Weighted clusters for the SU(4) Heisenberg model on the bond-decorated diamond lattice

SU(4) spins, each with four colours, sit on the infinite diamond lattice with an extra site on every bond. Its 3D cell has six sites (A1, A2, B1 to B4), and B4(1,0,0) is B4 shifted by (1,0,0) cells. Each cell's eight bonds are equivalent, with J = 1: A1–B1, A1–B2, A1–B3, A1–B4(1,0,0), A2–B1, A2–B2(0,−1,0), A2–B3(0,0,1), A2–B4.
H = Σ J Pᵢⱼ counts each bond once. Pᵢⱼ swaps two sites' colours. Bound the ground-state energy per site, e.

Bounds are rounded outwards (lower ones down, upper ones up), and a tiny safety margin can shift even round values. Gaps and percentages come from the printed numbers.

Let p be the mean of ⟨P⟩ over the bonds. Then e = (4/3)p. The contents of Young diagrams with at most four rows show 4p ≥ −3 on a four-arm star (A1, B1, B2, B3, B4(1,0,0)). Multiplying by 1/3 gives e ≥ −1.0000.

Any state bounds e from above. These repeat a unit along the given cell vectors, perhaps with commuting or disjoint gates on top, so that interval arithmetic can evaluate them on the infinite lattice.
optimized unit | repeated by | e ≤
six unentangled spins | (1,0,0) (0,1,0) (0,0,1) | 10⁻⁶
three 8-site clusters | (1,0,2) (1,0,0) (1,−2,0) | −0.6455
three 8-site clusters joined by seven 2-site gates | (1,0,2) (1,0,0) (1,−2,0) | −0.6775

For Anderson's cluster bound, spread one cell's total coupling, 8 for p, over the matching terms in a cluster, to make an operator W. Averaged over its symmetry copies, ⟨W⟩ = 6e in the ground state, so e ≥ λ/6 for its lowest eigenvalue λ. The weights can be tuned, and other terms added with weights that cancel over equivalent places, since neither changes that average. These are four of 9 clusters tried with tuned weights, each the best trade-off of bound and simplicity in its size range:
I, A1 with its four neighbours: A1, B1, B2, B3, B4(1,0,0)
II, A1 with its four neighbours and one further site: A1, B1, A2, B2, B3, B4(1,0,0)
III, A1 with its four neighbours and three further sites: A1, B1, B2, B3, B4(1,0,0), A2(1,0,0), A2(0,1,0), A2(0,0,−1)
IV, A1 with its four neighbours and four further sites: A1, B1, B2, B3, B4(1,0,0), A2, A2(1,0,0), A2(0,1,0), A2(0,0,−1)

The table has certified lower bounds on e, with the number of free weights in brackets. The gap is from a row's best bound to the best trial state's energy, relative to 1.0108, that state's depth below the infinite-temperature energy 1/3.
cluster | sites | bonds | equal weights | tuned weights | added pair terms | added three-site terms | gap | seconds
I | 5 | 4 | −1.0001 | none free | none free | none free | 32% | <0.1
II | 6 | 5 | −1.0523 | −0.9542 (2) | −0.9492 (3) | −0.9432 (5) | 26% | 0.3
III | 8 | 7 | −1.0038 | −0.9082 (2) | −0.9056 (4) | −0.9039 (10) | 22% | 1
IV | 9 | 8 | −0.9811 | −0.8954 (1) | none free | not run | 22% | 0.7
On IV, tuned weights close 28% of the gap from −0.9811 and added pair terms none.

Number the sites of IV from 1 to 9. Each row's terms share its weight evenly.
for | terms | equal weight | mean in a ground state of that W | tuned weight
p | 1–2, 1–3, 1–4, 1–5 | 4 | −0.536 | 6.1
p | 2–6, 3–8, 4–9, 5–7 | 4 | −0.935 | 1.9
Equal weights let p be −0.935 on 2–6 but −0.536 on the equivalent 1–2. Tuning gives these two terms the weights 0.48 and 1.5, and both means become −0.671 in a mixture of the tuned W's lowest states. For the Young diagrams [4,2,2,1], [4,3,1,1], [3,3,2,1], [3,2,2,2], [5,2,1,1], W's lowest levels are −5.3719, −5.3614, −5.3030, −5.2887, −4.9862, and no other sector goes below the least of them. With these rounded weights, interval Cholesky factorization proves W ≥ −5.3720, so e ≥ −0.8954.

So −0.8954 ≤ e ≤ −0.6775, which is 0.6775 to 0.8954 below the unentangled state's 0.